# Ruling out fractional charges with products of consecutive integers: three Ge–H σ bonds and two lone pairs of the molecule [OH][GeH3] with its Ge–H6 bond stretched to 3.40 Å

The molecule GeH₄O (SMILES [OH][GeH3]), with its Ge–H6 bond stretched from 1.50 to 3.40 Å. Bond lengths in Å: Ge–H4 1.50; Ge–H5 1.49. We keep 10 electrons in 8 atom-centred combinations of RHF/def2-SVP orbitals, and freeze the other 34. They are 1 = sp(O), 2 = sp(Ge→H4), 3 = s(H4), 4 = sp(Ge→H5), 5 = s(H5), 6 = p(O), 7 = sp(Ge→H6), 8 = s(H6). Only h_pp and the Coulomb integrals (pp|qq) are kept, with the mean field of the other repulsion integrals included in h.

H = Σ h_pq E_pq + ½ Σ (pq|rs) (E_pq E_rs − δ_qr E_ps), where E_pq = a†_p↑ a_q↑ + a†_p↓ a_q↓. It is defined by these rounded integrals, in units of 5 millihartree, with h_pq = h_qp and (pq|rs) = (qp|rs) = (rs|pq). Any others are zero.
h11 = −834, h22 = −569, h33 = −514, h44 = −573, h55 = −523, h66 = −787, h77 = −535, h88 = −354
(11|11) = 176, (11|22) = 48, (11|33) = 37, (11|44) = 51, (11|55) = 42, (11|66) = 141, (11|77) = 47, (11|88) = 25, (22|22) = 96, (22|33) = 79, (22|44) = 73, (22|55) = 54, (22|66) = 52, (22|77) = 68, (22|88) = 31, (33|33) = 156, (33|44) = 54, (33|55) = 42, (33|66) = 40, (33|77) = 51, (33|88) = 26, (44|44) = 95, (44|55) = 80, (44|66) = 52, (44|77) = 68, (44|88) = 31, (55|55) = 157, (55|66) = 41, (55|77) = 51, (55|88) = 26, (66|66) = 153, (66|77) = 50, (66|88) = 26, (77|77) = 79, (77|88) = 40, (88|88) = 114

Proved bounds with decimals are rounded down, and the gaps between bounds come from the printed numbers. Means, estimates and other approximate numbers below are rounded one at a time, so a list of them can miss its exact total in the last digit, and one that shows as zero may just be small. The bounds and gains that are used to compare choices come from unrounded coefficients, so a proof with rounded ones can differ from them. Choices that are combined are tuned again together, so their gains do not simply add.

With no hopping, H depends only on the occupations n_p, which are 0, 1 or 2 and add up to 10:
H = Σ h_pp n_p + ½ Σ (pp|pp) n_p (n_p − 1) + Σ_{p<q} (pp|qq) n_p n_q.
Its lowest value E belongs to the best way of assigning whole electrons to the atoms' orbitals. Finding that is hard in general, and a lower bound that is to stay tight as a real molecule's bonds are pulled apart has to solve a problem of this type. The aim is to prove which assignment is best without listing them all.

## Letting the occupations be any real numbers

Eliminate n8 with the total, and complete the square in each of the others. The weights are all positive, and the constant that is left gives E ≥ −3631.01. All the squares vanish when every orbital has the same potential, as in electronegativity equalization, which happens at
n ≈ (2.49, 0.82, 1.12, 0.64, 1.10, 1.48, 1.22, 1.13).

## A good assignment

Rounding these so as to keep their total gives the occupations 21111211, with the energy −3621. Now try moving one electron at a time.
From 21111211, the best moves change the energy by 25 for 2 → 4, 12 for 2 → 7, 20 for 4 → 2 and 9 for 4 → 7. None of them lowers it, so E ≤ −3621.

## Using that they are integers

Any sum q of occupations, with signs, is an integer, so (q − k)(q − k − 1) ≥ 0 for every integer k. Products of any two of the n_p and 2 − n_p are nonnegative too. We may subtract positive multiples of these from H, so long as its quadratic part stays positive, and complete the squares again. A product can help only if it is negative where the bound is now reached. And if the proof is to be exact, the product must be zero for the best assignment.

So in each round we use the unrounded occupations to evaluate (q − k)(q − k − 1) for every short sum q, with the k that makes it lowest, and every product of two of the n_p and 2 − n_p. Each table below has up to ten of the negative ones, picked to favour those that are short, strongly negative, and zero for our assignment. Rounding their tuned multiples can make the quadratic part negative, so we try five choices of safety margin and number of decimals, and keep the first whose bound rounds up to the highest integer.

## Round 1

With sums of up to four occupations, there are 968 products to choose from.

| product | its value there | gain, if it alone is added (computed) |
| --- | --- | --- |
| (n1 − 2)(n1 − 3) | −0.25 | 5.6 |
| (n6 − 1)(n6 − 2) | −0.25 | 4.4 |
| (n7 − 1)(n7 − 2) | −0.17 | 0.5 |
| n1 (2 − n1) | −1.23 | 5.6 |
| n2 (n2 − 1) | −0.15 | 0.4 |
| n4 (n4 − 1) | −0.23 | 1.4 |
| n6 (2 − n1) | −0.73 | 5.6 |
| (n1 + n5 − 3)(n1 + n5 − 4) | −0.24 | 2.6 |
| (n2 + n4 − 1)(n2 + n4 − 2) | −0.25 | 1.8 |
| (n5 + n6 − 2)(n5 + n6 − 3) | −0.24 | 2.3 |

Each of these is zero for 21111211.

Tuning all the multiples together, and leaving out those that add little, subtract
17(n1 − 2)(n1 − 3) + 6.2(n6 − 1)(n6 − 2) + 3.4 n4 (n4 − 1) + 7.5(n2 + n4 − 1)(n2 + n4 − 2)
Completing the squares exactly then gives E ≥ −3622.64.

## Round 2

With the best multiples the quadratic part becomes flat in some directions, so the bound is now reached on a whole line or plane, and what matters is a product's mean over a distribution there. The distribution that the products so far can't rule out has means and variances of about
(2.14, 0.88, 1.08, 0.95, 1.02, 1.82, 0.96, 1.15) and (0.12, 0.02, 0.00, 0.05, 0.01, 0.15, 0.04, 0.00).

| product | its mean there | gain, if it alone is added (computed) |
| --- | --- | --- |
| (n3 − 1)(n3 − 2) | −0.07 | 0.1 |
| (n8 − 1)(n8 − 2) | −0.13 | 1.1 |
| n1 (2 − n1) | −0.43 | 0.0 |
| n2 (n2 − 1) | −0.08 | 0.0 |
| (n1 − n2 − 1)(n1 − n2 − 2) | −0.15 | 0.0 |
| (n2 + n6 − 2)(n2 + n6 − 3) | −0.16 | 0.0 |
| (n2 − n8 + 1)(n2 − n8) | −0.17 | 0.6 |
| (n3 + n8 − 2)(n3 + n8 − 3) | −0.17 | 1.2 |
| (n4 + n6 − 2)(n4 + n6 − 3) | −0.15 | 0.0 |
| (n2 + n4 + n6 − 3)(n2 + n4 + n6 − 4) | −0.23 | 0.0 |

Each of these is zero for 21111211.

Tuning all the multiples together, and leaving out those that add little, subtract in all
8(n6 − 1)(n6 − 2) + 4 n4 (n4 − 1) + 7(n2 + n4 − 1)(n2 + n4 − 2) + 8(n3 − 1)(n3 − 2) + 17(n8 − 1)(n8 − 2) + 8 n1 (2 − n1)
Completing the squares exactly then gives E ≥ −3621.71.

## Result

Every assignment has an integer energy, so the bound can be rounded up. That proves that E = −3621 exactly for this Hamiltonian, and that no assignment is better than 21111211. Letting the occupations be any real numbers made the first bound too low by about 50 millihartree.

# The same method for H₆⁻ as a flat ring with equal angles and spacing 1.05 Å

H₆⁻, as a flat ring with equal angles and spacing 1.05 Å. We keep all 7 electrons, in 6 atom-centred combinations of ROHF/cc-pVDZ orbitals of the quartet. They are 1 = s(H1), 2 = s(H2), 3 = s(H3), 4 = s(H4), 5 = s(H5), 6 = s(H6). Only h_pp and the Coulomb integrals (pp|qq) are kept, with the mean field of the other repulsion integrals included in h.

H = Σ h_pq E_pq + ½ Σ (pq|rs) (E_pq E_rs − δ_qr E_ps), where E_pq = a†_p↑ a_q↑ + a†_p↓ a_q↓. It is defined by these rounded integrals, in units of 5 millihartree, with h_pq = h_qp and (pq|rs) = (qp|rs) = (rs|pq). Any others are zero.
h11 = −400, h22 = −403, h33 = −403, h44 = −400, h55 = −403, h66 = −403
(11|11) = 127, (11|22) = 77, (11|33) = 52, (11|44) = 47, (11|55) = 52, (11|66) = 77, (22|22) = 132, (22|33) = 78, (22|44) = 52, (22|55) = 46, (22|66) = 51, (33|33) = 132, (33|44) = 77, (33|55) = 51, (33|66) = 46, (44|44) = 127, (44|55) = 77, (44|66) = 52, (55|55) = 132, (55|66) = 78, (66|66) = 132

With no hopping, H depends only on the occupations n_p, which are 0, 1 or 2 and add up to 7:
H = Σ h_pp n_p + ½ Σ (pp|pp) n_p (n_p − 1) + Σ_{p<q} (pp|qq) n_p n_q.
Its lowest value E belongs to the best way of assigning whole electrons to the atoms' orbitals.

## Letting the occupations be any real numbers

Eliminate n6 with the total, and complete the square in each of the others. The weights are all positive, and the constant that is left gives E ≥ −1495.29. All the squares vanish when every orbital has the same potential, as in electronegativity equalization, which happens at
n ≈ (1.15, 1.17, 1.17, 1.15, 1.17, 1.17).

## A good assignment

Rounding these so as to keep their total gives the occupations 121111, with the energy −1466. Now try moving one electron at a time.
From 121111, the best moves change the energy by −1 for 2 → 1, 0 for 2 → 3, −1 for 2 → 4 and 0 for 2 → 5. Take 2 → 1.
From 211111, the best moves change the energy by 1 for 1 → 2, 1 for 1 → 3, 0 for 1 → 4 and 1 for 1 → 5. None of them lowers it, so E ≤ −1467.

## Round 1

With sums of up to four occupations, there are 302 products to choose from.

| product | its value there | gain, if it alone is added (computed) |
| --- | --- | --- |
| (n1 − 1)(n1 − 2) | −0.13 | 0.8 |
| (n2 − 1)(n2 − 2) | −0.14 | 1.0 |
| (n3 − 1)(n3 − 2) | −0.14 | 1.0 |
| (n4 − 1)(n4 − 2) | −0.13 | 0.8 |
| (n5 − 1)(n5 − 2) | −0.14 | 1.0 |
| (n6 − 1)(n6 − 2) | −0.14 | 1.0 |
| (n2 + n3 − 2)(n2 + n3 − 3) | −0.23 | 3.7 |
| (n2 + n5 − 2)(n2 + n5 − 3) | −0.23 | 2.2 |
| (n2 + n6 − 2)(n2 + n6 − 3) | −0.23 | 2.0 |
| (n3 + n5 − 2)(n3 + n5 − 3) | −0.23 | 2.0 |

Each of these is zero for 211111.

Tuning all the multiples together, and leaving out those that add little, subtract
18(n1 − 1)(n1 − 2) + 12(n2 − 1)(n2 − 2) + 12(n3 − 1)(n3 − 2) + 17(n4 − 1)(n4 − 2) + 17(n5 − 1)(n5 − 2) + 17(n6 − 1)(n6 − 2) + 14(n2 + n3 − 2)(n2 + n3 − 3)
Completing the squares exactly then gives E ≥ −1479.66.

## Round 2

With the best multiples the quadratic part becomes flat in some directions, so the bound is now reached on a whole line or plane, and what matters is a product's mean over a distribution there. The distribution that the products so far can't rule out has means and variances of about
(1.24, 1.10, 1.10, 1.24, 1.16, 1.16) and (0.18, 0.09, 0.09, 0.18, 0.13, 0.13).

| product | its mean there | gain, if it alone is added (computed) |
| --- | --- | --- |
| (n1 + n2 − 2)(n1 + n2 − 3) | −0.21 | 2.0 |
| (n1 + n6 − 2)(n1 + n6 − 3) | −0.20 | 1.3 |
| (n3 + n4 − 2)(n3 + n4 − 3) | −0.21 | 2.0 |
| (n4 + n5 − 2)(n4 + n5 − 3) | −0.20 | 1.3 |
| (n5 + n6 − 2)(n5 + n6 − 3) | −0.19 | 1.1 |
| (n1 + n2 + n6 − 3)(n1 + n2 + n6 − 4) | −0.19 | 1.9 |
| (n1 + n3 + n6 − 3)(n1 + n3 + n6 − 4) | −0.21 | 1.8 |
| (n2 + n4 + n5 − 3)(n2 + n4 + n5 − 4) | −0.21 | 1.8 |
| (n3 + n4 + n5 − 3)(n3 + n4 + n5 − 4) | −0.19 | 1.9 |
| (n1 + n2 + n5 + n6 − 4)(n1 + n2 + n5 + n6 − 5) | −0.21 | 2.0 |

Each of these is zero for 211111.

Tuning all the multiples together, and leaving out those that add little, subtract in all
6.4(n1 − 1)(n1 − 2) + 5.3(n2 − 1)(n2 − 2) + 5.3(n3 − 1)(n3 − 2) + 6.5(n4 − 1)(n4 − 2) + 7.9(n5 − 1)(n5 − 2) + 7.9(n6 − 1)(n6 − 2) + 18.7(n2 + n3 − 2)(n2 + n3 − 3) + 16.5(n1 + n2 − 2)(n1 + n2 − 3) + 13.8(n1 + n6 − 2)(n1 + n6 − 3) + 13.8(n4 + n5 − 2)(n4 + n5 − 3) + 16(n5 + n6 − 2)(n5 + n6 − 3) + 2.7(n2 + n4 + n5 − 3)(n2 + n4 + n5 − 4) + 16.5(n1 + n2 + n5 + n6 − 4)(n1 + n2 + n5 + n6 − 5)
Completing the squares exactly then gives E ≥ −1468.00.

## Round 3

With the best multiples the quadratic part becomes flat in some directions, so the bound is now reached on a whole line or plane, and what matters is a product's mean over a distribution there. The distribution that the products so far can't rule out has means and variances of about
(1.30, 1.11, 1.09, 1.30, 1.11, 1.09) and (0.21, 0.10, 0.08, 0.21, 0.10, 0.08).

| product | its mean there | gain, if it alone is added (computed) |
| --- | --- | --- |
| (n1 + n3 − 2)(n1 + n3 − 3) | −0.11 | 0.0 |
| (n1 + n5 − 2)(n1 + n5 − 3) | −0.13 | 0.0 |
| (n2 + n4 − 2)(n2 + n4 − 3) | −0.13 | 0.0 |
| (n4 + n6 − 2)(n4 + n6 − 3) | −0.11 | 0.0 |
| (n1 + n3 + n5 − 3)(n1 + n3 + n5 − 4) | −0.24 | 0.9 |
| (n1 + n5 + n6 − 3)(n1 + n5 + n6 − 4) | −0.13 | 0.0 |
| (n2 + n3 + n4 − 3)(n2 + n3 + n4 − 4) | −0.13 | 0.0 |
| (n2 + n4 + n6 − 3)(n2 + n4 + n6 − 4) | −0.24 | 0.9 |
| (n1 + n3 + n5 − n6 − 2)(n1 + n3 + n5 − n6 − 3) | −0.17 | 0.0 |
| (n2 + n4 + n6 − n3 − 2)(n2 + n4 + n6 − n3 − 3) | −0.17 | 0.0 |

Each of these is zero for 211111.

Tuning all the multiples together, and leaving out those that add little, subtract in all
6(n1 − 1)(n1 − 2) + 7(n2 − 1)(n2 − 2) + 7(n3 − 1)(n3 − 2) + 6(n4 − 1)(n4 − 2) + 6(n5 − 1)(n5 − 2) + 6(n6 − 1)(n6 − 2) + 17(n2 + n3 − 2)(n2 + n3 − 3) + 15(n1 + n2 − 2)(n1 + n2 − 3) + 15(n1 + n6 − 2)(n1 + n6 − 3) + 15(n4 + n5 − 2)(n4 + n5 − 3) + 17(n5 + n6 − 2)(n5 + n6 − 3) + 15(n1 + n2 + n5 + n6 − 4)(n1 + n2 + n5 + n6 − 5) + 6(n2 + n4 + n6 − 3)(n2 + n4 + n6 − 4)
Completing the squares exactly then gives E ≥ −1467.79.

## Result

Every assignment has an integer energy, so the bound can be rounded up. That proves that E = −1467 exactly for this Hamiltonian, and that no assignment is better than 211111. Letting the occupations be any real numbers made the first bound too low by about 141 millihartree.

# The same method for H₆⁻ as a flat ring with equal angles and spacing 1.30 Å

H₆⁻, as a flat ring with equal angles and spacing 1.30 Å. We keep all 7 electrons, in 6 atom-centred combinations of ROHF/cc-pVDZ orbitals of the quartet. They are 1 = s(H1), 2 = s(H2), 3 = s(H3), 4 = s(H4), 5 = s(H5), 6 = s(H6). Only h_pp and the Coulomb integrals (pp|qq) are kept, with the mean field of the other repulsion integrals included in h.

H = Σ h_pq E_pq + ½ Σ (pq|rs) (E_pq E_rs − δ_qr E_ps), where E_pq = a†_p↑ a_q↑ + a†_p↓ a_q↓. It is defined by these rounded integrals, in units of 5 millihartree, with h_pq = h_qp and (pq|rs) = (qp|rs) = (rs|pq). Any others are zero.
h11 = −363, h22 = −367, h33 = −367, h44 = −363, h55 = −367, h66 = −367
(11|11) = 123, (11|22) = 69, (11|33) = 44, (11|44) = 39, (11|55) = 44, (11|66) = 69, (22|22) = 130, (22|33) = 70, (22|44) = 44, (22|55) = 39, (22|66) = 44, (33|33) = 130, (33|44) = 69, (33|55) = 44, (33|66) = 39, (44|44) = 123, (44|55) = 69, (44|66) = 44, (55|55) = 130, (55|66) = 70, (66|66) = 130

With no hopping, H depends only on the occupations n_p, which are 0, 1 or 2 and add up to 7:
H = Σ h_pp n_p + ½ Σ (pp|pp) n_p (n_p − 1) + Σ_{p<q} (pp|qq) n_p n_q.
Its lowest value E belongs to the best way of assigning whole electrons to the atoms' orbitals.

## Letting the occupations be any real numbers

Eliminate n6 with the total, and complete the square in each of the others. The weights are all positive, and the constant that is left gives E ≥ −1400.44. All the squares vanish when every orbital has the same potential, as in electronegativity equalization, which happens at
n ≈ (1.19, 1.15, 1.15, 1.19, 1.15, 1.15).

## A good assignment

Rounding these so as to keep their total gives the occupations 211111, with the energy −1372. Now try moving one electron at a time.
From 211111, the best moves change the energy by 4 for 1 → 2, 4 for 1 → 3, 0 for 1 → 4 and 4 for 1 → 5. None of them lowers it, so E ≤ −1372.

## Round 1

With sums of up to four occupations, there are 302 products to choose from.

| product | its value there | gain, if it alone is added (computed) |
| --- | --- | --- |
| (n1 − 1)(n1 − 2) | −0.15 | 1.3 |
| (n2 − 1)(n2 − 2) | −0.13 | 0.9 |
| (n3 − 1)(n3 − 2) | −0.13 | 0.9 |
| (n4 − 1)(n4 − 2) | −0.15 | 1.3 |
| (n5 − 1)(n5 − 2) | −0.13 | 0.9 |
| (n6 − 1)(n6 − 2) | −0.13 | 0.9 |
| (n1 + n2 − 2)(n1 + n2 − 3) | −0.23 | 4.0 |
| (n1 + n3 − 2)(n1 + n3 − 3) | −0.23 | 2.2 |
| (n1 + n4 − 2)(n1 + n4 − 3) | −0.24 | 2.8 |
| (n1 + n5 − 2)(n1 + n5 − 3) | −0.23 | 2.2 |

Each of these is zero for 211111.

Tuning all the multiples together, and leaving out those that add little, subtract
15.3(n1 − 1)(n1 − 2) + 15.3(n2 − 1)(n2 − 2) + 20.8(n3 − 1)(n3 − 2) + 20.5(n4 − 1)(n4 − 2) + 18.6(n5 − 1)(n5 − 2) + 20.4(n6 − 1)(n6 − 2) + 15.1(n1 + n2 − 2)(n1 + n2 − 3)
Completing the squares exactly then gives E ≥ −1381.73.

## Round 2

With the best multiples the quadratic part becomes flat in some directions, so the bound is now reached on a whole line or plane, and what matters is a product's mean over a distribution there. The distribution that the products so far can't rule out has means and variances of about
(1.14, 1.08, 1.21, 1.22, 1.15, 1.21) and (0.12, 0.07, 0.16, 0.17, 0.13, 0.17).

| product | its mean there | gain, if it alone is added (computed) |
| --- | --- | --- |
| (n1 + n4 − 2)(n1 + n4 − 3) | −0.11 | 0.2 |
| (n1 + n6 − 2)(n1 + n6 − 3) | −0.22 | 2.5 |
| (n2 + n3 − 2)(n2 + n3 − 3) | −0.18 | 1.4 |
| (n3 + n4 − 2)(n3 + n4 − 3) | −0.20 | 1.3 |
| (n4 + n5 − 2)(n4 + n5 − 3) | −0.21 | 1.6 |
| (n5 + n6 − 2)(n5 + n6 − 3) | −0.18 | 0.9 |
| (n1 + n3 + n4 − 3)(n1 + n3 + n4 − 4) | −0.22 | 1.4 |
| (n1 + n4 − n2 − 1)(n1 + n4 − n2 − 2) | −0.18 | 0.5 |
| (n2 + n5 + n6 − 3)(n2 + n5 + n6 − 4) | −0.22 | 1.4 |
| (n2 + n3 + n4 + n5 − 4)(n2 + n3 + n4 + n5 − 5) | −0.22 | 2.5 |

Each of these is zero for 211111.

Tuning all the multiples together, and leaving out those that add little, subtract in all
15(n1 − 1)(n1 − 2) + 14(n2 − 1)(n2 − 2) + 14(n3 − 1)(n3 − 2) + 15(n4 − 1)(n4 − 2) + 14(n5 − 1)(n5 − 2) + 14(n6 − 1)(n6 − 2) + 13(n1 + n2 − 2)(n1 + n2 − 3) + 10(n2 + n3 − 2)(n2 + n3 − 3) + 13(n3 + n4 − 2)(n3 + n4 − 3) + 13(n4 + n5 − 2)(n4 + n5 − 3) + 10(n5 + n6 − 2)(n5 + n6 − 3) + 13(n2 + n3 + n4 + n5 − 4)(n2 + n3 + n4 + n5 − 5)
Completing the squares exactly then gives E ≥ −1372.50.

## Result

Every assignment has an integer energy, so the bound can be rounded up. That proves that E = −1372 exactly for this Hamiltonian, and that no assignment is better than 211111. Letting the occupations be any real numbers made the first bound too low by about 142 millihartree.

# The same method for H₆⁻ as a flat ring with equal angles and spacing 1.90 Å

H₆⁻, as a flat ring with equal angles and spacing 1.90 Å. We keep all 7 electrons, in 6 atom-centred combinations of ROHF/cc-pVDZ orbitals of the quartet. They are 1 = s(H1), 2 = s(H2), 3 = s(H3), 4 = s(H4), 5 = s(H5), 6 = s(H6). Only h_pp and the Coulomb integrals (pp|qq) are kept, with the mean field of the other repulsion integrals included in h.

H = Σ h_pq E_pq + ½ Σ (pq|rs) (E_pq E_rs − δ_qr E_ps), where E_pq = a†_p↑ a_q↑ + a†_p↓ a_q↓. It is defined by these rounded integrals, in units of 5 millihartree, with h_pq = h_qp and (pq|rs) = (qp|rs) = (rs|pq). Any others are zero.
h11 = −297, h22 = −299, h33 = −299, h44 = −297, h55 = −299, h66 = −299
(11|11) = 115, (11|22) = 53, (11|33) = 32, (11|44) = 28, (11|55) = 32, (11|66) = 53, (22|22) = 123, (22|33) = 54, (22|44) = 32, (22|55) = 28, (22|66) = 32, (33|33) = 123, (33|44) = 53, (33|55) = 32, (33|66) = 28, (44|44) = 115, (44|55) = 53, (44|66) = 32, (55|55) = 123, (55|66) = 54, (66|66) = 123

With no hopping, H depends only on the occupations n_p, which are 0, 1 or 2 and add up to 7:
H = Σ h_pp n_p + ½ Σ (pp|pp) n_p (n_p − 1) + Σ_{p<q} (pp|qq) n_p n_q.
Its lowest value E belongs to the best way of assigning whole electrons to the atoms' orbitals.

## Letting the occupations be any real numbers

Eliminate n6 with the total, and complete the square in each of the others. The weights are all positive, and the constant that is left gives E ≥ −1207.14. All the squares vanish when every orbital has the same potential, as in electronegativity equalization, which happens at
n ≈ (1.22, 1.14, 1.14, 1.22, 1.14, 1.14).

## A good assignment

Rounding these so as to keep their total gives the occupations 211111, with the energy −1178. Now try moving one electron at a time.
From 211111, the best moves change the energy by 7 for 1 → 2, 7 for 1 → 3, 0 for 1 → 4 and 7 for 1 → 5. None of them lowers it, so E ≤ −1178.

## Round 1

With sums of up to four occupations, there are 302 products to choose from.

| product | its value there | gain, if it alone is added (computed) |
| --- | --- | --- |
| (n1 − 1)(n1 − 2) | −0.17 | 1.9 |
| (n2 − 1)(n2 − 2) | −0.12 | 0.9 |
| (n3 − 1)(n3 − 2) | −0.12 | 0.9 |
| (n4 − 1)(n4 − 2) | −0.17 | 1.9 |
| (n5 − 1)(n5 − 2) | −0.12 | 0.9 |
| (n6 − 1)(n6 − 2) | −0.12 | 0.9 |
| (n1 + n2 − 2)(n1 + n2 − 3) | −0.23 | 4.5 |
| (n1 + n3 − 2)(n1 + n3 − 3) | −0.23 | 2.9 |
| (n1 + n4 − 2)(n1 + n4 − 3) | −0.25 | 4.3 |
| (n1 + n5 − 2)(n1 + n5 − 3) | −0.23 | 2.9 |

Each of these is zero for 211111.

Tuning all the multiples together, and leaving out those that add little, subtract
22(n1 − 1)(n1 − 2) + 21(n2 − 1)(n2 − 2) + 24(n3 − 1)(n3 − 2) + 27(n4 − 1)(n4 − 2) + 22(n5 − 1)(n5 − 2) + 23(n6 − 1)(n6 − 2) + 14(n1 + n2 − 2)(n1 + n2 − 3)
Completing the squares exactly then gives E ≥ −1184.84.

## Round 2

With the best multiples the quadratic part becomes flat in some directions, so the bound is now reached on a whole line or plane, and what matters is a product's mean over a distribution there. The distribution that the products so far can't rule out has means and variances of about
(1.20, 1.05, 1.16, 1.29, 1.12, 1.18) and (0.16, 0.05, 0.13, 0.21, 0.11, 0.15).

| product | its mean there | gain, if it alone is added (computed) |
| --- | --- | --- |
| (n1 + n6 − 2)(n1 + n6 − 3) | −0.24 | 2.7 |
| (n2 + n3 − 2)(n2 + n3 − 3) | −0.14 | 0.6 |
| (n3 + n4 − 2)(n3 + n4 − 3) | −0.19 | 1.0 |
| (n4 + n5 − 2)(n4 + n5 − 3) | −0.22 | 1.8 |
| (n5 + n6 − 2)(n5 + n6 − 3) | −0.16 | 0.5 |
| (n1 + n2 + n6 − 3)(n1 + n2 + n6 − 4) | −0.20 | 1.2 |
| (n1 + n3 + n4 − 3)(n1 + n3 + n4 − 4) | −0.20 | 0.8 |
| (n1 + n4 − n2 − 1)(n1 + n4 − n2 − 2) | −0.22 | 0.3 |
| (n2 + n5 + n6 − 3)(n2 + n5 + n6 − 4) | −0.20 | 0.8 |
| (n3 + n4 + n5 − 3)(n3 + n4 + n5 − 4) | −0.20 | 1.2 |

Each of these is zero for 211111.

Tuning all the multiples together, and leaving out those that add little, subtract in all
22(n1 − 1)(n1 − 2) + 15(n2 − 1)(n2 − 2) + 15(n3 − 1)(n3 − 2) + 21(n4 − 1)(n4 − 2) + 15(n5 − 1)(n5 − 2) + 15(n6 − 1)(n6 − 2) + 10(n1 + n2 − 2)(n1 + n2 − 3) + 10(n1 + n6 − 2)(n1 + n6 − 3) + 10(n2 + n3 − 2)(n2 + n3 − 3) + 11(n3 + n4 − 2)(n3 + n4 − 3) + 11(n4 + n5 − 2)(n4 + n5 − 3) + 10(n5 + n6 − 2)(n5 + n6 − 3)
Completing the squares exactly then gives E ≥ −1178.84.

## Result

Every assignment has an integer energy, so the bound can be rounded up. That proves that E = −1178 exactly for this Hamiltonian, and that no assignment is better than 211111. Letting the occupations be any real numbers made the first bound too low by about 146 millihartree.